A strict-correlation bound on the ground state of three electrons hopping on 8 sites of a square lattice

A finite lattice model has three spin-½ electrons, at most two per site. The sites are A (0,0), B (1,0), C (0,1), D (1,1), E (2,1), F (0,2), G (1,2), H (2,2):

  A B
  C D E
  F G H

The softened Coulomb pair energy 180/(r + 1) is rounded to w = 90, 75, 60, 56, 47 at squared distances r² = 1, 2, 4, 5, 8. A pair on one site has w = 180. A uniform field, adding 9 per unit of the first coordinate, gives the rounded site energies v = A 0, B 9, C 0, D 9, E 18, F 0, G 9, H 18. With n_i counting the particles on site i, the Hamiltonian is Ĥ = T + Σ v_i n_i + W, where W is the total repulsion and T hops with amplitude −t = −20 along the bonds AB, AC, BD, CD, CF, DE, DG, EH, FG, GH. E₀ is its lowest eigenvalue.

Bounds are rounded outwards (lower ones down, upper ones up). Gaps come from the printed numbers.

The pair energies are
    A   B   C   D   E   F   G   H
A 180  90  90  75  56  60  56  47
B     180  75  90  75  56  60  56
C         180  90  60  90  75  56
D             180  90  75  90  75
E                 180  56  75  90
F                     180  90  60
G                         180  90
H                             180

Upper bounds. Without hopping, the best configuration (list of occupied sites) is AFH, with repulsion 60 + 47 + 60 = 167 and site energy 18, so E₀ ≤ 185. A trial vector from diagonalizing 224 states of least |S_z| gives E₀ ≤ 108.06, with ⟨n⟩ = A 0.62, B 0.28, C 0.33, D 0.23, E 0.28, F 0.47, G 0.32, H 0.47. Gaps are relative to the 76.94 that hopping gains.

Lower bounds. For any potential u, Ĥ = (T + Σ (v_i + u_i) n_i) + (W − Σ u_i n_i). The first part describes free fermions, and is at least the sum of its lowest filled levels, which are rounded down here. The second is classical, and is at least its minimum over the 112 configurations.
1. Take u = 0. The filled levels sum to −2·47.24 − 20.24 = −114.72. The classical minimum is 167, at AFH. So E₀ ≥ 52.28 (gap 72%).
2. Take u = −v, which leaves bare hopping. The filled levels sum to −2·53.53 − 28.29 = −135.35. The classical minimum is 167 + 18 = 185, at AFH. So E₀ ≥ 49.65 (gap 76%).
3. Take the mean field of the trial occupations, Σ_{j≠i} w_ij ⟨n_j⟩ + 90⟨n_i⟩, rounded and shifted: u = (7, 14, 32, 42, 9, 10, 26, 0). The filled levels sum to −2·25.83 − 9.01 = −60.67. The classical minimum is 210 − 72 = 138, at BCG. So E₀ ≥ 77.33 (gap 40%).
4. Maximize over u, which is Kohn–Sham theory with the strictly correlated functional, and round: u = (11, 10, 31, 40, 5, 10, 23, 0). The filled levels sum to −2·26.55 − 8.99 = −62.09. The classical minimum is 197 − 51 = 146, at ADH (tied with AEF, AFH, BCG and BCH). So E₀ ≥ 83.91 (gap 31%).

Before u is rounded, mixtures of the free ground states and of the classical minima share one density, A 0.63, B 0.37, C 0.37, D 0.26, E 0.24, F 0.38, G 0.37, H 0.39 (uncertified; rounding makes them total 3.01). The determinant of the filled levels is itself a trial state, with energy at most 126.6. The gap of 24.15 has two sources: the trial vector lies 9.79 above step 4's sum of levels and 14.36 above its classical minimum. Eight of the vector's likeliest configurations are
configuration | repulsion W | Σu | W − Σu above its minimum | probability
AFH | 60 + 47 + 60 = 167 | 21 | 0 | 0.112
AEF | 56 + 60 + 56 = 172 | 26 | 0 | 0.080
ACH | 90 + 47 + 56 = 193 | 42 | 5 | 0.057
BFH | 56 + 56 + 60 = 172 | 20 | 6 | 0.054
AGH | 56 + 47 + 90 = 193 | 34 | 13 | 0.039
BCH | 75 + 56 + 56 = 187 | 41 | 0 | 0.039
AFG | 60 + 56 + 90 = 206 | 44 | 16 | 0.038
AEG | 56 + 56 + 75 = 187 | 39 | 2 | 0.038

Changing the hopping, with u optimized anew and each gap relative to that hopping's gain:
t | E₀ ≥, with u = 0 | E₀ ≥, best u | E₀ ≤ | gap
2 | 160.0 | 182.34 | 183.53 | 81%
5 | 145.7 | 171.47 | 177.27 | 75%
20 | 52.2 | 83.91 | 108.06 | 31%
50 | −148.8 | −113.48 | −81.32 | 12%
200 | −1162.8 | −1124.36 | −1087.16 | 2.9%